Raising a lower bound with dressed operators: 10 electrons in 7 orbitals of alanine with its C4–O6 bond stretched to 3.25 Å

Alanine (C₃H₇NO₂, SMILES CC(N)C(=O)O, with its heavy atoms numbered from the left), with its C4–O6 bond stretched from 1.34 to 3.25 Å. Bond lengths in Å: C4–O5 1.20; O6–H13 0.97. We keep 10 electrons in 7 atom-centred combinations of RHF/6-31G orbitals, and freeze the other 38. They are 1 = sp(O6→H13), 2 = s(H13), 3 = s(O6), 4 = p(C4→O6), 5 = p(O6→C4), 6 = p(O5), 7 = p(O6).

Let a_p and b_p remove an up and a down electron from orbital p, and E_pq = a_p†a_q + b_p†b_q. Then H = Σ h_pq E_pq + ½ Σ (pq|rs) (E_pq E_rs − δ_qr E_ps) is defined by these rounded integrals, with h_pq = h_qp and (pq|rs) = (qp|rs) = (rs|pq). Any others are set to zero. That can drop small repulsion integrals, apart from their mean field, which we add to h. With that and the rounding, this H is only a model of the active space. Energies are in millihartree.
h11 = −5578, h22 = −3382, h33 = −5407, h44 = −2386, h55 = −4753, h66 = −2425, h77 = −4983, h12 = −378, h13 = −339, h14 = −2, h15 = −48, h16 = −1, h23 = −266, h24 = −7, h25 = −34, h26 = 3, h34 = −4, h35 = −60, h36 = −10, h45 = −2, h46 = −148, h56 = −19
(11|11) = 1037, (11|22) = 533, (11|33) = 713, (11|44) = 176, (11|55) = 717, (11|66) = 131, (11|77) = 766, (22|22) = 777, (22|33) = 371, (22|44) = 153, (22|55) = 398, (22|66) = 124, (22|77) = 418, (33|33) = 854, (33|44) = 182, (33|55) = 679, (33|66) = 130, (33|77) = 724, (44|44) = 648, (44|55) = 202, (44|66) = 360, (44|77) = 178, (55|55) = 675, (55|66) = 144, (55|77) = 644, (66|66) = 819, (66|77) = 130, (77|77) = 761
(12|12) = 18, (13|13) = 61, (15|15) = 65, (17|17) = 71, (23|23) = 15, (25|25) = 7, (27|27) = 7, (35|35) = 112, (37|37) = 123, (45|45) = 3, (46|46) = 4, (57|57) = 35
(11|12) = −5, (11|13) = 82, (11|14) = 2, (11|15) = 10, (11|16) = −2, (11|23) = 7, (11|24) = −3, (11|26) = 2, (11|35) = −5, (11|36) = 2, (11|45) = −9, (11|46) = −2, (11|56) = 7, (22|12) = 43, (22|13) = 45, (22|15) = 3, (22|23) = −56, (22|24) = −6, (22|25) = −9, (22|26) = 3, (22|35) = −5, (33|12) = −33, (33|13) = −47, (33|14) = 2, (33|15) = −9, (33|16) = −2, (33|23) = 51, (33|25) = 2, (33|35) = −12, (33|36) = 3, (33|45) = −6, (33|46) = −3, (33|56) = 6, (44|13) = −4, (44|14) = 3, (44|15) = 4, (44|23) = 4, (44|25) = 8, (44|34) = −4, (44|35) = 19, (44|45) = −18, (55|12) = −13, (55|13) = 29, (55|15) = 12, (55|23) = 23, (55|25) = 4, (55|35) = 14, (55|36) = 2, (55|45) = −6, (55|46) = −2, (55|56) = 5, (66|15) = 3, (66|25) = 5, (66|26) = −2, (66|34) = −2, (66|35) = 10, (66|45) = −11, (66|46) = −7, (66|56) = 8, (77|12) = −15, (77|13) = 33, (77|14) = 2, (77|15) = 5, (77|23) = 24, (77|25) = 2, (77|36) = 2, (77|45) = −6, (77|46) = −2, (77|56) = 5
(12|13) = 10, (12|23) = −7, (13|23) = −17, (13|25) = −2, (13|35) = −9, (14|15) = −2, (14|35) = −2, (15|25) = 5, (15|35) = 45, (17|27) = 5, (17|37) = 50, (17|57) = 4, (25|35) = 12, (27|37) = 12, (34|35) = −2, (35|45) = 2, (37|57) = 6

E₀ is the lowest energy of this finite-basis H for 10 electrons with total spin 0. ⟨H⟩ is linear in the moments γ_pq = ⟨E_pq⟩ and Γ(pq|rs) = ⟨E_pq E_rs⟩ − δ_qr γ_ps, the spin-free one- and two-electron reduced density matrices (RDMs). As H is real, we can take the state to be real, with γ_pq = γ_qp and Γ(pq|rs) = Γ(rs|pq) = Γ(qp|sr). Minimizing ⟨H⟩ over all values of the moments that meet a chosen set of necessary conditions is a semidefinite program, and gives a lower bound (the variational 2-RDM method, or bootstrap).

Our operators are the excitations E_pq, the triplet excitations M_pq = √6 b_p†a_q, the singlet pairs S_pq = b_q a_p + b_p a_q, the triplet pairs T_pq = √6 a_q a_p, the hole pairs S† and T†, and c_p = √2 a_p and c†. The square roots only clear fractions. Averaging a state over all directions of its spin leaves γ and Γ unchanged, so we always do so, for trial states too. Then γ and Γ determine the averages of our operators' products. Normal ordering gives
⟨E_pq†E_rs⟩ = δ_pr γ_qs + Γ(qp|rs)
⟨M_pq†M_rs⟩ = 3δ_pr γ_qs − Γ(qp|rs) − 2Γ(qs|rp)
⟨S_pq†S_rs⟩ = Γ(pr|qs) + Γ(ps|qr)

The N-representability conditions that we impose are:
- Sum rules, two for the number of electrons and one for the total spin: Σ γ_pp = 10, Σ_r Γ(pq|rr) = 9γ_pq and Σ_r Γ(pr|rq) = −3γ_pq.
- Box bounds: 0 ≤ γ_pp ≤ 2, 0 ≤ Γ(pp|qq) ≤ 4, and any other γ is within ±1 and Γ within ±2.
- ⟨A†A⟩ ≥ 0 for each single operator A above.
- The square O†O has ⟨O†O⟩ ≥ 0 for every real combination O of the operators in a chosen basis, so that their moment matrix ⟨A†B⟩ is positive semidefinite. It has a block for each type of operator, and the constant 1 counts as type E. Complete blocks give the P (S, T), Q (S†, T†) and G (E, M) conditions.

This H is small enough to diagonalize, so we do that first. To make a trial state, we take the main kets of the exact lowest state, and optimize and round their amplitudes. This trial state, which we don't normalize, gives an upper bound. In its kets, pq creates the singlet pair a_p†b_q† + a_q†b_p†, and pp creates a_p†b_p†.
ψ = 100|11 33 45 66 77⟩ + 79|12 33 45 66 77⟩ + 63|11 33 55 66 77⟩ + 60|12 33 55 66 77⟩ − 57|11 33 44 56 77⟩ + 47|11 33 46 55 77⟩ − 46|12 33 44 56 77⟩ + 45|12 33 46 55 77⟩ + 38|22 33 45 66 77⟩ + 36|22 33 55 66 77⟩ + 28|22 33 46 55 77⟩ + 24|11 33 44 66 77⟩ − 22|22 33 44 56 77⟩ + 15|11 33 44 55 77⟩ + 15|12 33 44 66 77⟩ + 14|12 33 44 55 77⟩ + 9|22 33 44 55 77⟩ + 6|22 33 44 66 77⟩ − 4|13 22 45 66 77⟩ + 4|15 24 33 66 77⟩ − 3|11 22 45 66 77⟩ − 3|11 22 55 66 77⟩ − 3|11 23 55 66 77⟩ + 3|11 25 33 66 77⟩ − 3|14 33 55 66 77⟩ − 3|15 26 33 44 77⟩ − 2|11 22 33 45 66⟩ − 2|11 22 33 55 66⟩ + 2|11 22 44 56 77⟩ − 2|11 22 46 55 77⟩ − 2|11 23 46 55 77⟩ + 2|11 25 33 46 77⟩ − 2|11 34 55 66 77⟩ − 2|12 34 55 66 77⟩ + 2|13 22 44 56 77⟩ − 2|13 22 55 66 77⟩ − 2|15 22 33 66 77⟩ + 2|16 33 44 55 77⟩ − 2|24 33 55 66 77⟩ + 2|26 33 44 55 77⟩ − |11 22 33 46 55⟩ − |11 44 55 66 77⟩ − |13 22 44 66 77⟩ − |13 22 46 55 77⟩ − |15 22 33 46 77⟩ + |15 33 44 66 77⟩
Its energy is U ≈ −25352.920. The orbitals hold 1.32, 0.68, 2.00, 1.05, 1.29, 1.66 and 2.00 electrons. By the gap we mean U minus the lower bound, and by a gain or loss a rise or fall of the lower bound. We also solve with complete blocks beforehand, and use that bound and E₀ to judge our progress and decide when to stop.

We start with these operators in the basis:
Complete blocks: S†, T†
The bound is then −26038.

The solver's cost grows with the size of the moment matrix, so here we add dressed operators: fixed combinations of up to 6 terms, each of which takes only one row. To find candidates, we take the matrix that each block would have if it were complete, as 1 − θ times its value at the minimizer plus θ times its value in ψ. We search it for small submatrices with a negative eigenvalue, and round the lowest eigenvectors of the most promising. There are three ways to use each: imposing only its own square, adding it to the basis as one operator, so that it can mix with the others in its block, and adding each of its terms separately. Each way includes the one before. At each step we try each candidate as one operator, and keep the one that gains most. Afterwards we compare the three ways for the winner and a random sample of the others. Choices are made before rounding, and ties or very near ties are broken arbitrarily. Gains, losses and computed bounds follow from the rounded gaps, so a very small gain or loss shows as zero. Moments, matrix entries, weights and other diagnostics are each rounded from unrounded values, so they can disagree in the last digits, or show as zero when small. Numbers are computed in floating point unless they are called proved. Proved bounds are rounded outwards, and the windows between them come from the printed numbers. By the minimizer we mean the optimal moments, taken near their analytic centre if they aren't unique.

The dual solution is a certificate: it writes ⟨H⟩ as the bound plus nonnegative terms, such as weighted squares. A term's slack is its value in ψ, so the slacks add up to the gap and show where the bound, or ψ, falls short. In a tight certificate, an operator's square can therefore have a large weight only if the operator nearly annihilates ψ. A certificate's split into squares isn't unique, so squares that we quote in different places can come from different splits. If a square averages to −v at the minimizer, forcing it up to zero should raise the bound by about kv²/2, where k is its stiffness. A new operator often gains more than that, since it allows other squares too. One extra solve gives the stiffness of every square: 1/k = gᵀ(∇²Φ)⁻¹g, where g is the gradient of that average with respect to the independent moments, and Φ = −μ Σ log det is the interior-point solver's barrier, summed over the blocks and scalar inequalities, at the central path's point with μ = gap/200.

Step 1. The gap is 685. We try 15 candidates, and show 6.
Slack in each block or other part of the certificate, leaving out any that rounds to zero: box bounds 10, single operators 193, S† 268, T† 214.
The off-diagonal moments that lower the minimizer's energy most, relative to ψ, are γ46 = 0.99 (0.55 in ψ; coefficient −296 in ⟨H⟩, counting every term with this moment), Γ(35|53) = −1.98 (−1.29 in ψ; coefficient 112 in ⟨H⟩), γ12 = 1.00 (0.92 in ψ; coefficient −756 in ⟨H⟩) and Γ(57|75) = −1.98 (−1.29 in ψ; coefficient 35 in ⟨H⟩).
The minimizer has Γ(44|46) = 0.99 (0.35 in ψ; coefficient 0 in ⟨H⟩), Γ(44|66) = 0.04 (1.58 in ψ), Γ(44|44) = 0 and Γ(46|64) = −0.02. For O = S44 − S46,
⟨O†O⟩ = 2Γ(44|44) + [Γ(44|66) + Γ(46|64)] − 4Γ(44|46) = 0.00 + 0.02 − 3.96 = −3.94, against 0.40 in ψ.
θ | O | ⟨O†O⟩ | in ψ | k | kv²/2 | gain from its square | as one operator | as separate terms
0 | E11 − E12 − E21 + E22 − E44 + E46 | −18 | 0.9 | 4.6 | 745 | 479 | 479 | 529
0.7 | E12 − 0.9 E22 − 0.8 E11 + 0.8 E21 | −6.0 | 0.17 | 20 | 360 | 354 | 354 | 369
0.7 | M42 − M62 + 0.9 M61 − 0.8 M41 | −20 | 0.2 | 3.4 | 680 | 483 | 483 | 507
0 | M42 + M61 | −5.9 | 0.13 | 34 | 592 | 269 | 269 | 269
0.7 | S12 − 0.9 S11 | −3.6 | 0.03 | 49 | 318 | 309 | 309 | 324
0 | S44 − S46 | −3.9 | 0.40 | 62 | 472 | 329 | 329 | 335
We keep M42 − M62 + 0.9 M61 − 0.8 M41. The operator M41 − 1.4 M42 takes an electron from the antibonding combination of sp(O6→H13) and s(H13), φ1 − 1.4φ2 (where φ_p is orbital p), which holds only 0.03 electrons. So its square averages to only 0.11 in ψ, against 1.8 for M41 alone.

Step 2. The gap is 201.5. We try 14 candidates, and show 5.
Off the diagonal, the energy is lowered most by γ13 = 0.03 (0.00 in ψ; coefficient −678 in ⟨H⟩), Γ(22|23) = 0.12 (0.02 in ψ; coefficient −112 in ⟨H⟩) and γ25 = 0.13 (0.02 in ψ; coefficient −68 in ⟨H⟩).
The minimizer has Γ(44|44) = 0 (0.38 in ψ), Γ(44|46) = 0.51 (0.35 in ψ; coefficient 0 in ⟨H⟩), Γ(44|45) = 0.33, Γ(44|55) = 1.19, Γ(44|56) = −0.36, Γ(44|66) = 1.23, Γ(45|54) = 0.07, Γ(45|64) = 0.33 and Γ(46|64) = −0.58. For O = S44 − 0.7 S46 − 0.3 S45,
⟨O†O⟩ = 2Γ(44|44) + 0.49[Γ(44|66) + Γ(46|64)] + 0.09[Γ(44|55) + Γ(45|54)] − 2.8Γ(44|46) − 1.2Γ(44|45) + 0.42[Γ(44|56) + Γ(45|64)] = 0.00 + 0.32 + 0.11 − 1.43 − 0.40 − 0.01 = −1.41, against 0.16 in ψ.
θ | O | ⟨O†O⟩ | in ψ | k | kv²/2 | gain from its square | as one operator | as separate terms
0.7 | E52 + 0.7 E14 − 0.6 E51 − 0.5 E16 − 0.4 E15 | −1.6 | 0.10 | 4.4 | 5.6 | 2.4 | 2.4 | 2.6
0 | M42 − 0.8 M41 + 0.6 M25 | −3.7 | 1.0 | 1.4 | 10 | 3.0 | 3.5 | 26.5
0.7 | M42 − 0.6 M41 − 0.5 M24 + 0.5 M25 + 0.3 M26 + 0.3 M51 | −5.2 | 0.34 | 0.84 | 11 | 3.3 | 3.3 | 28.0
0.7 | M42 − 0.7 M41 − 0.3 M15 | −2.4 | 0.18 | 7.0 | 20 | 6.1 | 6.3 | 26.7
0 | S44 − 0.7 S46 − 0.3 S45 | −1.4 | 0.16 | 64 | 63 | 45.1 | 45.1 | 50.5
We keep S44 − 0.7 S46 − 0.3 S45.

Step 3. The gap is 156.4. We try 14 candidates, and show 5.
Slack by part: box bounds 5, single operators 9, M 4, S 8, S† 89, T† 41.
Terms with most slack, taking at most one from each block: the square of S56† + 0.97 S46† − 0.9 S44† − 0.62 S22† + … with weight 18 has 33; the square of T15† + 0.37 T25† + 0.25 T24† + 0.22 T14† + … with weight 100 has 27.
The minimizer has Γ(12|44) = 0.47 (0.96 in ψ; coefficient 0 in ⟨H⟩), Γ(22|44) = 1.00 (0.70 in ψ), γ11 = 1.20, γ12 = 0.90, γ22 = 0.82, Γ(11|44) = 1.59, Γ(14|41) = −0.44, Γ(14|42) = −0.70 and Γ(24|42) = 0.09. For O = M42 − 0.9 M41,
⟨O†O⟩ = [3γ22 − 2Γ(22|44) − Γ(24|42)] + 0.81[3γ11 − 2Γ(11|44) − Γ(14|41)] − 1.8[3γ12 − 2Γ(12|44) − Γ(14|42)] = 0.37 + 0.70 − 4.43 = −3.36, against 0.11 in ψ.
θ | O | ⟨O†O⟩ | in ψ | k | kv²/2 | gain from its square | as one operator | as separate terms
0.7 | E11 − 0.8 E12 − 0.6 E44 | −1.2 | 0.13 | 20 | 14 | 9.1 | 9.1 | 9.6
0 | M41 − M42 − 0.6 M25 + 0.5 M24 + 0.3 M52 | −7.5 | 0.82 | 0.31 | 8.7 | 3.4 | 7.7 | 16.3
0 | M42 − 0.9 M41 | −3.4 | 0.11 | 4.2 | 24 | 14.0 | 14.0 | 14.1
0.7 | M42 − 0.8 M41 | −3.0 | 0.07 | 5.2 | 23 | 14.1 | 14.1 | 14.1
0 | S22 − 0.7 S12 − 0.6 S45 | −1.9 | 0.54 | 2.2 | 4.0 | 1.5 | 2.3 | 12.4
We keep M42 − 0.8 M41. The operator M42 − 0.7 M41 takes an electron from the antibonding combination of s(H13) and sp(O6→H13), φ2 − 0.7φ1, which holds only 0.03 electrons. So its square averages to only 0.060 in ψ, against 1.0 for M42 alone.

Step 4. The gap is 142.3. We try 16 candidates, and show 6.
Off the diagonal, the energy is lowered most by γ13 = 0.06 (0.00 in ψ; coefficient −678 in ⟨H⟩), Γ(22|23) = 0.12 (0.02 in ψ; coefficient −112 in ⟨H⟩) and γ46 = 0.582 (0.553 in ψ; coefficient −296 in ⟨H⟩).
The minimizer has Γ(24|25) = 0.55 (0.00 in ψ; coefficient 0 in ⟨H⟩) and Γ(15|24) = −0.62 (0.00 in ψ; coefficient 0 in ⟨H⟩). For A = M41, B = M42 and C = M25,
⟨A†A⟩ = 3γ11 − 2Γ(11|44) − Γ(14|41) = 1.33
⟨A†B⟩ = 3γ12 − 2Γ(12|44) − Γ(14|42) = 1.10, ⟨B†B⟩ = 3γ22 − 2Γ(22|44) − Γ(24|42) = 0.92
⟨A†C⟩ = −Γ(14|25) − 2Γ(15|24) = 1.89, ⟨B†C⟩ = −3Γ(24|25) = −1.65, ⟨C†C⟩ = 3γ55 − 2Γ(22|55) − Γ(25|52) = 2.27
So O = A − B − 0.9C has ⟨O†O⟩ = −4.5, against 2.2 in ψ.
θ | O | ⟨O†O⟩ | in ψ | k | kv²/2 | gain from its square | as one operator | as separate terms
0.7 | E52 + 0.6 E14 − 0.6 E51 − 0.5 E16 | −1.8 | 0.18 | 3.4 | 5.5 | 2.2 | 2.2 | 8.5
0 | E22 + 0.9 E12 − 0.8 E55 − 0.5 E11 | −0.73 | 0.26 | 77 | 21 | 20.0 | 20.0 | 27.8
0 | M24 − 0.9 M51 − 0.8 M26 + 0.8 M52 − 0.7 M25 − 0.7 M42 | −12 | 1.3 | 0.049 | 3.5 | 1.5 | 1.9 | 2.2
0 | M41 − M42 − 0.9 M25 | −4.5 | 2.2 | 0.24 | 2.4 | 1.3 | 1.9 | 1.9
0 | M54 − 0.8 M56 | −1.0 | 0.20 | 23 | 12 | 13.3 | 17.2 | 17.4
0 | S22 − 0.7 S45 − 0.6 S12 | −1.8 | 0.69 | 1.4 | 2.3 | 1.2 | 1.8 | 2.0
We keep E22 + 0.9 E12 − 0.8 E55 − 0.5 E11. The operator E11 − 1.4 E12 takes an electron from the antibonding combination of sp(O6→H13) and s(H13), φ1 − 1.4φ2, which holds only 0.03 electrons. So its square averages to only 0.10 in ψ, against 2.1 for E11 alone.

Step 5. The gap is 122.3. We try 15 candidates, and show 6.
The minimizer has Γ(44|46) = 0.56 (0.35 in ψ; coefficient 0 in ⟨H⟩), Γ(66|66) = 0.86 (1.33 in ψ), Γ(46|66) = 0.62 (0.50 in ψ; coefficient −14 in ⟨H⟩), Γ(44|44) = 0.64, Γ(44|66) = 1.47, Γ(46|46) = 0.01 and Γ(46|64) = −0.66. For O = S46 − 0.6 S44 − 0.5 S66,
⟨O†O⟩ = [Γ(44|66) + Γ(46|64)] + 0.72Γ(44|44) + 0.5Γ(66|66) − 2.4Γ(44|46) − 2Γ(46|66) + 1.2Γ(46|46) = 0.81 + 0.46 + 0.43 − 1.34 − 1.24 + 0.01 = −0.87, against 0.20 in ψ.
θ | O | ⟨O†O⟩ | in ψ | k | kv²/2 | gain from its square | as one operator | as separate terms
0.7 | E52 + 0.7 E14 − 0.6 E51 − 0.5 E16 − 0.4 E15 | −1.8 | 0.10 | 2.9 | 4.7 | 2.0 | 3.4 | 8.5
0 | E52 + 0.7 E14 − 0.7 E16 | −1.3 | 0.53 | 4.0 | 3.4 | 1.8 | 2.2 | 3.7
0 | M12 + 0.4 M21 | −0.44 | 0.028 | 150 | 15 | 11.9 | 14.8 | 14.9
0 | S22 − 0.6 S12 − 0.6 S45 + 0.5 S56 | −2.2 | 0.86 | 0.78 | 1.9 | 1.1 | 1.5 | 2.9
0.7 | S22 + 0.8 S44 − 0.8 S46 − 0.6 S12 − 0.4 S45 + 0.3 S66 | −3.7 | 0.11 | 0.73 | 5.0 | 2.0 | 2.2 | 40.6
0 | S46 − 0.6 S44 − 0.5 S66 | −0.87 | 0.20 | 71 | 27 | 18.3 | 34.3 | 34.8
We keep S46 − 0.6 S44 − 0.5 S66. To see why S46 and S66 go together, note that S46|12 33 44 56 77⟩ = −0.5 S66|12 33 45 66 77⟩. These kets have amplitudes −46 and 79 in ψ, so they cancel in S46 − 0.29 S66. Its square averages to 0.66 in ψ, against 1.0 for S46 alone.

Step 6. The gap is 88.0. We try 16 candidates, and show 5.
Slack by part: box bounds 3, single operators 7, E 15, M 3, S 3, S† 44, T† 13.
Terms with most slack: the square of S15† − 0.79 S25† − 0.57 S23† − 0.35 S35† + … with weight 26 has 18; the square of E22 + 0.9 E12 − 0.8 E55 − 0.5 E11 with weight 58 has 15.
Off the diagonal, the energy is lowered most by γ13 = 0.04 (0.00 in ψ; coefficient −678 in ⟨H⟩), Γ(22|23) = 0.19 (0.02 in ψ; coefficient −112 in ⟨H⟩), γ23 = 0.037 (0.014 in ψ; coefficient −532 in ⟨H⟩) and Γ(13|22) = −0.14 (−0.01 in ψ; coefficient 90 in ⟨H⟩).
The minimizer has Γ(11|22) = 0.67 (0.53 in ψ), Γ(12|21) = 0.63 (0.52 in ψ; coefficient 18 in ⟨H⟩), γ11 = 1.32, γ22 = 0.66 and Γ(12|12) = 0.33. For O = M12 + 0.4 M21,
⟨O†O⟩ = [3γ22 − 2Γ(11|22) − Γ(12|21)] + 0.16[3γ11 − 2Γ(11|22) − Γ(12|21)] − 2.4Γ(12|12) = 0.01 + 0.32 − 0.79 = −0.46, against 0.028 in ψ.
θ | O | ⟨O†O⟩ | in ψ | k | kv²/2 | gain from its square | as one operator | as separate terms
0.7 | E42 + 0.8 E22 − 0.8 E41 − 0.6 E25 − 0.5 E21 + 0.5 E24 | −3.6 | 0.30 | 1.3 | 8.4 | 4.6 | 5.3 | 12.8
0 | M12 + 0.4 M21 | −0.46 | 0.028 | 170 | 18 | 14.7 | 17.0 | 17.7
0 | M24 + M41 − M42 − 0.9 M25 + 0.7 M52 − 0.6 M26 | −15 | 1.2 | 0.060 | 6.8 | 2.6 | 2.9 | 4.3
0 | M42 + 0.8 M25 − 0.8 M41 − 0.7 M24 + 0.5 M26 | −8.4 | 0.72 | 0.19 | 6.7 | 2.5 | 2.9 | 4.0
0 | S22 + 0.7 S44 − 0.7 S45 − 0.6 S12 − 0.5 S46 | −4.8 | 0.42 | 0.63 | 7.3 | 2.6 | 2.8 | 6.3
We keep M12 + 0.4 M21. Note that M12|22 33 45 66 77⟩ = −M21|11 33 45 66 77⟩. These kets have amplitudes 38 and 100 in ψ, so they cancel in M12 + 0.38 M21. Its square averages to 0.031 in ψ, against 0.46 for M12 alone.

Step 7. The gap is 71.0. We try 16 candidates, and show 6.
The minimizer has Γ(24|25) = 0.47 (0.00 in ψ; coefficient 0 in ⟨H⟩) and Γ(15|24) = −0.44 (0.00 in ψ; coefficient 0 in ⟨H⟩). For A = M42, B = M41, C = M25 and D = M24,
⟨A†A⟩ = 3γ22 − 2Γ(22|44) − Γ(24|42) = 1.00
⟨A†B⟩ = 3γ12 − 2Γ(12|44) − Γ(14|42) = 1.21, ⟨B†B⟩ = 3γ11 − 2Γ(11|44) − Γ(14|41) = 1.45
⟨A†C⟩ = −3Γ(24|25) = −1.42, ⟨B†C⟩ = −Γ(14|25) − 2Γ(15|24) = 1.32, ⟨C†C⟩ = 3γ55 − 2Γ(22|55) − Γ(25|52) = 2.58
⟨A†D⟩ = −3Γ(24|24) = 0.89, ⟨B†D⟩ = −3Γ(14|24) = −0.82, ⟨C†D⟩ = 3γ45 − 2Γ(22|45) − Γ(24|52) = 1.36, ⟨D†D⟩ = 3γ44 − 2Γ(22|44) − Γ(24|42) = 2.50
So O = A − 0.9B + 0.8C − 0.6D has ⟨O†O⟩ = −4.9, against 1.2 in ψ.
θ | O | ⟨O†O⟩ | in ψ | k | kv²/2 | gain from its square | as one operator | as separate terms
0.7 | E42 + 0.7 E15 + 0.6 E24 − 0.5 E41 − 0.4 E26 + 0.3 E51 | −1.4 | 0.09 | 2.6 | 2.5 | 1.1 | 1.7 | 2.2
0 | E22 + 0.6 E12 − 0.6 E77 − 0.5 E55 + 0.4 E44 | −0.40 | 0.23 | 97 | 7.8 | 3.1 | 3.9 | 12.9
0 | M42 − 0.9 M41 + 0.8 M25 − 0.6 M24 | −4.9 | 1.2 | 0.24 | 2.9 | 1.2 | 1.6 | 1.8
0.7 | M42 − 0.8 M41 − 0.6 M24 + 0.6 M25 + 0.4 M26 | −5.3 | 0.45 | 0.26 | 3.7 | 1.4 | 1.7 | 1.9
0 | M32 − 0.7 M12 | −0.31 | 0.19 | 96 | 4.6 | 4.7 | 7.2 | 8.6
0 | M42 − 0.9 M41 + 0.8 M25 − 0.7 M24 + 0.5 M26 | −6.9 | 0.77 | 0.15 | 3.6 | 1.3 | 1.7 | 1.9
We keep M32 − 0.7 M12. Since M32 puts an electron into the nearly full s(O6), it nearly annihilates ψ, and its square averages to only 0.0062 there.

Step 8. The gap is 63.8. We try 14 candidates, and show 5.
Slack by part: E 14, M 8, S 3, S† 25, T† 14.
The minimizer has Γ(24|25) = 0.52 (0.00 in ψ; coefficient 0 in ⟨H⟩) and Γ(24|24) = −0.32 (0.00 in ψ; coefficient 0 in ⟨H⟩). For A = S22, B = S45, C = S12 and D = S44,
⟨A†A⟩ = 2Γ(22|22) = 0.33
⟨A†B⟩ = 2Γ(24|25) = 1.05, ⟨B†B⟩ = Γ(44|55) + Γ(45|54) = 1.47
⟨A†C⟩ = 2Γ(12|22) = 0.48, ⟨B†C⟩ = Γ(14|25) + Γ(15|24) = −0.96, ⟨C†C⟩ = Γ(11|22) + Γ(12|21) = 1.19
⟨A†D⟩ = 2Γ(24|24) = −0.64, ⟨B†D⟩ = 2Γ(44|45) = 0.55, ⟨C†D⟩ = 2Γ(14|24) = 0.59, ⟨D†D⟩ = 2Γ(44|44) = 0.82
So O = A − 0.8B − 0.7C + 0.7D has ⟨O†O⟩ = −3.3, against 0.69 in ψ.
θ | O | ⟨O†O⟩ | in ψ | k | kv²/2 | gain from its square | as one operator | as separate terms
0.7 | E42 − 0.8 E41 − 0.5 E25 + 0.4 E24 | −1.1 | 0.19 | 5.9 | 3.6 | 1.6 | 1.6 | 2.0
0 | M42 − 0.9 M41 + 0.8 M25 − 0.7 M24 + 0.5 M26 | −7.3 | 0.77 | 0.16 | 4.3 | 1.7 | 2.5 | 3.3
0 | M41 + 0.9 M24 − 0.9 M25 − 0.9 M42 + 0.7 M52 − 0.6 M26 | −12 | 1.2 | 0.069 | 5.0 | 1.8 | 2.1 | 5.1
0.7 | M41 − M42 + 0.8 M24 − 0.7 M25 + 0.6 M52 − 0.5 M26 | −10 | 0.8 | 0.10 | 5.0 | 1.8 | 2.1 | 5.1
0 | S22 − 0.8 S45 − 0.7 S12 + 0.7 S44 | −3.3 | 0.69 | 0.67 | 3.6 | 1.5 | 2.1 | 2.4
We keep M42 − 0.9 M41 + 0.8 M25 − 0.7 M24 + 0.5 M26. Note that M42|12 33 45 66 77⟩ = M41|11 33 45 66 77⟩. These kets have amplitudes 79 and 100 in ψ, so they cancel in M42 − 0.79 M41. Its square averages to 0.065 in ψ, against 1.0 for M42 alone.

Step 9. The gap is 61.3. We try 16 candidates, and show 6.
Terms with most slack: the square of E22 + 0.9 E12 − 0.8 E55 − 0.5 E11 with weight 54 has 14; the square of S15† + 0.75 S11† − 0.72 S24† + 0.6 S33† + … with weight 20 has 9; the square of T15† + 0.5 T25† − 0.5 T14† − 0.46 T24† + … with weight 45 has 7.
Off the diagonal, the energy is lowered most by γ13 = 0.06 (0.00 in ψ; coefficient −678 in ⟨H⟩), Γ(35|53) = −1.47 (−1.29 in ψ; coefficient 112 in ⟨H⟩), Γ(17|73) = −0.06 (0.00 in ψ; coefficient 100 in ⟨H⟩) and Γ(15|53) = −0.07 (0.00 in ψ; coefficient 90 in ⟨H⟩).
The minimizer has Γ(46|77) = 0.88 (1.11 in ψ; coefficient −4 in ⟨H⟩) and Γ(24|77) = −0.08 (0.01 in ψ; coefficient 0 in ⟨H⟩). For A = M72, B = M74 and C = M76,
⟨A†A⟩ = 3γ22 − 2Γ(22|77) − Γ(27|72) = 0.11
⟨A†B⟩ = 3γ24 − 2Γ(24|77) − Γ(27|74) = 0.39, ⟨B†B⟩ = 3γ44 − 2Γ(44|77) − Γ(47|74) = 0.27
⟨A†C⟩ = 3γ26 − 2Γ(26|77) − Γ(27|76) = −0.30, ⟨B†C⟩ = 3γ46 − 2Γ(46|77) − Γ(47|76) = 0.38, ⟨C†C⟩ = 3γ66 − 2Γ(66|77) − Γ(67|76) = 0.43
So O = A − 0.9B + 0.7C has ⟨O†O⟩ = −1.1, against less than 0.01 in ψ.
θ | O | ⟨O†O⟩ | in ψ | k | kv²/2 | gain from its square | as one operator | as separate terms
0.7 | E12 − 0.6 E11 + 0.6 E22 + 0.6 E44 − 0.5 E77 − 0.3 E46 | −0.58 | 0.072 | 57 | 10 | 5.9 | 7.8 | 13.2
0 | E22 + 0.8 E12 − 0.8 E77 | −0.17 | 0.073 | 210 | 3.0 | 2.4 | 5.4 | 13.1
0.7 | M22 − 0.8 M21 + 0.8 M52 − 0.5 M51 | −0.79 | 0.043 | 3.5 | 1.1 | 0.8 | 1.9 | 5.1
0 | M72 − 0.9 M74 + 0.7 M76 | −1.1 | <0.01 | 2.5 | 1.5 | 0.7 | 0.7 | 0.8
0 | S24 − 0.9 S44 − 0.6 S14 + 0.6 S46 + 0.4 S45 | −0.51 | 0.17 | 6.0 | 0.8 | 0.5 | 1.0 | 1.5
0.7 | S12 + 0.9 S25 − 0.8 S11 − 0.7 S15 + 0.1 S23 | −0.37 | 0.041 | 9.0 | 0.6 | 0.5 | 0.5 | 0.7
We keep E12 − 0.6 E11 + 0.6 E22 + 0.6 E44 − 0.5 E77 − 0.3 E46. The operator E12 − 0.7 E11 takes an electron from the antibonding combination of s(H13) and sp(O6→H13), φ2 − 0.7φ1, which holds only 0.03 electrons. So its square averages to only 0.053 in ψ, against 1.2 for E12 alone.

Step 10. The gap is 53.5. We try 16 candidates, and show 5.
The minimizer has Γ(22|45) = 0.27 (0.44 in ψ; coefficient 0 in ⟨H⟩) and Γ(22|55) = 1.07 (0.92 in ψ). For A = M52, B = M42, C = M41 and D = M51,
⟨A†A⟩ = 3γ22 − 2Γ(22|55) − Γ(25|52) = 0.44
⟨A†B⟩ = −2Γ(22|45) − Γ(24|52) = −0.33, ⟨B†B⟩ = 3γ22 − 2Γ(22|44) − Γ(24|42) = 0.80
⟨A†C⟩ = −2Γ(12|54) − Γ(14|52) = −0.89, ⟨B†C⟩ = 3γ12 − 2Γ(12|44) − Γ(14|42) = 1.24, ⟨C†C⟩ = 3γ11 − 2Γ(11|44) − Γ(14|41) = 1.87
⟨A†D⟩ = 3γ12 − 2Γ(12|55) − Γ(15|52) = 0.85, ⟨B†D⟩ = −2Γ(12|45) − Γ(15|42) = −1.01, ⟨C†D⟩ = −2Γ(11|45) − Γ(14|51) = −1.42, ⟨D†D⟩ = 3γ11 − 2Γ(11|55) − Γ(15|51) = 1.52
So O = A − 0.9B + 0.6C − 0.5D has ⟨O†O⟩ = −0.58, against 0.21 in ψ.
θ | O | ⟨O†O⟩ | in ψ | k | kv²/2 | gain from its square | as one operator | as separate terms
0.7 | E22 − 0.7 E55 − 0.6 E32 + 0.3 E12 − 0.3 E21 + 0.3 E54 | −0.40 | 0.043 | 79 | 6.3 | 4.8 | 8.1 | 15.5
0 | E32 − 0.5 E22 + 0.3 E55 | −0.049 | 0.091 | 1100 | 1.3 | 0.9 | 1.5 | 6.0
0 | M42 − 0.9 M52 − 0.7 M45 − 0.6 M41 + 0.5 M51 − 0.5 M55 | −1.0 | 0.23 | 4.5 | 2.3 | 1.6 | 2.4 | 6.1
0 | M52 − 0.9 M42 + 0.6 M41 − 0.5 M51 | −0.58 | 0.21 | 7.1 | 1.2 | 0.9 | 2.5 | 3.5
0.7 | M52 − 0.9 M42 − 0.7 M51 + 0.6 M41 | −0.58 | 0.13 | 5.6 | 0.9 | 0.7 | 2.0 | 3.5
We keep E22 − 0.7 E55 − 0.6 E32 + 0.3 E12 − 0.3 E21 + 0.3 E54. The operator E21 − 1.4 E22 takes an electron from the antibonding combination of sp(O6→H13) and s(H13), φ1 − 1.4φ2, which holds only 0.03 electrons. So its square averages to only 0.12 in ψ, against 1.8 for E21 alone.

Step 11. The gap is 45.4. We try 11 candidates, and show 5.
Slack by part: E 8.8, M 7.8, S 2.8, S† 20.1, T† 5.9.
The minimizer has Γ(25|52) = −0.66 (−0.43 in ψ; coefficient 7 in ⟨H⟩), Γ(12|55) = 1.27 (1.20 in ψ; coefficient −26 in ⟨H⟩), Γ(11|55) = 1.60, Γ(15|51) = −0.85, Γ(15|52) = −0.56 and Γ(22|55) = 1.08. For O = S25 − 0.8 S15,
⟨O†O⟩ = [Γ(22|55) + Γ(25|52)] + 0.64[Γ(11|55) + Γ(15|51)] − 1.6[Γ(12|55) + Γ(15|52)] = 0.42 + 0.48 − 1.14 = −0.24, against 0.027 in ψ.
θ | O | ⟨O†O⟩ | in ψ | k | kv²/2 | gain from its square | as one operator | as separate terms
0.7 | E52 − 0.7 E51 | −0.15 | 0.013 | 360 | 4.1 | 4.2 | 5.0 | 5.1
0 | M54 + 0.5 M32 − 0.5 M56 − 0.3 M12 − 0.2 M55 | −0.58 | 0.059 | 16 | 2.7 | 3.7 | 5.5 | 7.3
0.7 | M54 − 0.6 M56 − 0.2 M55 | −0.36 | 0.006 | 20 | 1.3 | 2.8 | 5.6 | 6.1
0 | M54 + 0.5 M32 − 0.5 M56 − 0.2 M55 | −0.50 | 0.013 | 24 | 3.0 | 5.1 | 5.9 | 7.3
0 | S25 − 0.8 S15 | −0.24 | 0.027 | 86 | 2.5 | 2.8 | 3.6 | 3.6
We keep M54 + 0.5 M32 − 0.5 M56 − 0.2 M55. Note that M54|12 33 44 56 77⟩ = −M56|12 33 45 66 77⟩. These kets have amplitudes −46 and 79 in ψ, so they cancel in M54 − 0.58 M56. Its square averages to 0.10 in ψ, against 0.58 for M54 alone.

Step 12. The gap is 39.5. We try 15 candidates, and show 6.
The minimizer has Γ(22|44) = 0.78 (0.70 in ψ) and Γ(12|45) = 0.75 (0.66 in ψ; coefficient 0 in ⟨H⟩). For A = M42, B = M41 and C = M51,
⟨A†A⟩ = 3γ22 − 2Γ(22|44) − Γ(24|42) = 0.94
⟨A†B⟩ = 3γ12 − 2Γ(12|44) − Γ(14|42) = 1.24, ⟨B†B⟩ = 3γ11 − 2Γ(11|44) − Γ(14|41) = 1.63
⟨A†C⟩ = −2Γ(12|45) − Γ(15|42) = −1.15, ⟨B†C⟩ = −2Γ(11|45) − Γ(14|51) = −1.15, ⟨C†C⟩ = 3γ11 − 2Γ(11|55) − Γ(15|51) = 1.49
So O = A − 0.5B + 0.4C has ⟨O†O⟩ = −0.11, against 0.10 in ψ.
θ | O | ⟨O†O⟩ | in ψ | k | kv²/2 | gain from its square | as one operator | as separate terms
0 | M42 − 0.7 M65 − 0.5 M41 + 0.4 M51 + 0.4 M64 − 0.3 M45 | −0.49 | 0.11 | 1.9 | 0.2 | 0.2 | 0.9 | 4.2
0.7 | M22 + M32 − 0.8 M21 − 0.6 M31 | −0.42 | 0.024 | 18 | 1.6 | 1.5 | 2.1 | 2.4
0 | M42 − 0.6 M65 − 0.5 M41 + 0.4 M51 + 0.4 M55 | −0.32 | 0.13 | 7.0 | 0.4 | 0.4 | 1.1 | 4.6
0 | M42 − 0.5 M41 + 0.4 M51 | −0.11 | 0.10 | 150 | 0.9 | 1.3 | 2.6 | 2.9
0 | S25 − 0.9 S22 − 0.7 S15 + 0.4 S12 + 0.2 S23 | −0.27 | 0.049 | 13 | 0.5 | 0.7 | 0.7 | 1.6
0.7 | S25 − 0.8 S15 − 0.7 S22 + 0.4 S12 | −0.21 | 0.033 | 17 | 0.4 | 0.6 | 0.6 | 1.0
We keep M42 − 0.5 M41 + 0.4 M51. Note that M42|12 33 55 66 77⟩ = −M51|11 33 45 66 77⟩. These kets have amplitudes 60 and 100 in ψ, so they cancel in M42 + 0.6 M51. Its square averages to 0.36 in ψ, against 1.0 for M42 alone.

Step 13. The gap is 36.9. We try 13 candidates, and show 5.
The minimizer has Γ(25|52) = −0.62 (−0.43 in ψ; coefficient 7 in ⟨H⟩), γ11 = 1.29, γ12 = 0.87, γ22 = 0.72, Γ(15|51) = −0.84 and Γ(15|52) = −0.55. For O = E52 − 0.6 E51,
⟨O†O⟩ = [γ22 + Γ(25|52)] + 0.36[γ11 + Γ(15|51)] − 1.2[γ12 + Γ(15|52)] = 0.100 + 0.162 − 0.384 = −0.122, against 0.020 in ψ.
θ | O | ⟨O†O⟩ | in ψ | k | kv²/2 | gain from its square | as one operator | as separate terms
0 | E52 − 0.6 E51 | −0.12 | 0.020 | 590 | 4.2 | 3.3 | 3.5 | 3.6
0.7 | E52 − 0.7 E51 | −0.13 | 0.013 | 520 | 4.4 | 3.4 | 3.6 | 3.6
0 | M42 − 0.9 M65 − 0.8 M41 + 0.4 M55 + 0.4 M64 | −0.52 | 0.10 | 1.5 | 0.2 | 0.1 | 0.8 | 2.2
0 | M22 − 0.9 M21 − 0.3 M64 | −0.14 | 0.10 | 28 | 0.3 | 0.4 | 1.7 | 3.2
0 | S25 − 0.7 S15 − 0.5 S22 + 0.2 S12 − 0.1 S55 | −0.26 | 0.038 | 42 | 1.4 | 1.5 | 1.6 | 3.4
We keep E52 − 0.7 E51.

Step 14. The gap is 33.3. We try 15 candidates, and show 5.
Terms with most slack: the square of E22 + 0.69 E12 − 0.54 E55 − 0.39 E32 + … with weight 107 has 6; the square of M42 − 0.62 M41 − 0.43 M62 + 0.38 M61 + … with weight 51 has 5; the square of S11† + 0.6 S33† + 0.55 S12† + 0.41 S55† + … with weight 76 has 5.
Off the diagonal, the energy is lowered most by γ13 = 0.012 (−0.003 in ψ; coefficient −678 in ⟨H⟩), Γ(22|23) = 0.07 (0.02 in ψ; coefficient −112 in ⟨H⟩) and γ46 = 0.564 (0.553 in ψ; coefficient −296 in ⟨H⟩).
θ | O | ⟨O†O⟩ | in ψ | k | kv²/2 | gain from its square | as one operator | as separate terms
0 | E11 − 0.8 E12 + 0.6 E64 − 0.6 E66 | −0.11 | 0.064 | 44 | 0.3 | 0.4 | 0.7 | 1.3
0.7 | E32 − 0.9 E11 + 0.9 E12 − 0.4 E64 + 0.33 E66 | −0.13 | 0.020 | 140 | 1.2 | 1.3 | 2.1 | 3.6
0 | M42 + 0.7 M64 + 0.6 M61 − 0.6 M65 − 0.4 M41 − 0.2 M66 | −0.24 | 0.074 | 1.4 | <0.1 | 0.0 | 0.1 | 1.6
0 | M61 + 0.8 M42 + 0.6 M64 − 0.5 M65 | −0.14 | 0.10 | 2.6 | <0.1 | 0.0 | 0.2 | 1.4
0 | S12 − 0.8 S22 − 0.6 S11 + 0.3 S23 | −0.13 | 0.061 | 98 | 0.8 | 1.0 | 1.0 | 1.2
We keep E32 − 0.9 E11 + 0.9 E12 − 0.4 E64 + 0.33 E66. Since E32 puts an electron into the nearly full s(O6), it nearly annihilates ψ, and its square averages to only 0.0028 there.

With 14 dressed operators, the bound is −25384.1 and the gap is 31.2. We stop here to keep the program small. The operators' squares alone would leave a gap of 78.5, and their separate terms (32 operators) would leave 17.81.
For comparison, a greedy search with up to 14 plain operators, which also adds many operators at once and prunes them, picks these, with the gap after each: M41 and M42 → 269.3; M62 → 214.7; M61 → 178.2; S44, S46 and S66 → 127.8; S45 → 114.8; the constant, E12, E22, E44 and E66 → 62.4; E21 → 50.4.

Completing every block, which gives all of P, Q and G, would leave a gap of 3.31. Adding the T1 and T2 conditions as well, ⟨O†O + OO†⟩ ≥ 0 for every cubic O, would leave 0.886.

The sum-of-squares certificate for the conditions that we chose, rounded to rational numbers and verified in exact arithmetic, proves E₀ ≥ −25384.2. These are some of its main squares:
weight | operator | slack
357 | S13† + 0.22 S11† + 0.18 S23† + 0.15 S12† + … | 0.5
219 | S66† + 0.14 S46† − 0.06 S44† + … | 0.5
183 | S15† + 0.56 S25† + 0.05 S14† − 0.03 S34† + … | 1.6
150 | S11† + 0.6 S12† + 0.15 S22† − 0.08 S23† + … | 2.5
102 | T35† + 0.25 T15† + 0.16 T25† + 0.07 T34† + … | 0.2
92 | T34† + 0.35 T14† + 0.27 T24† − 0.15 T45† + … | 0.2

With the trial state, we have proved −25384.2 ≤ E₀ ≤ −25352.9, a window of 31.3. Our earlier diagonalization gave E₀ ≈ −25353.7, so the lower bound is off by 30.5 and the upper by 0.8.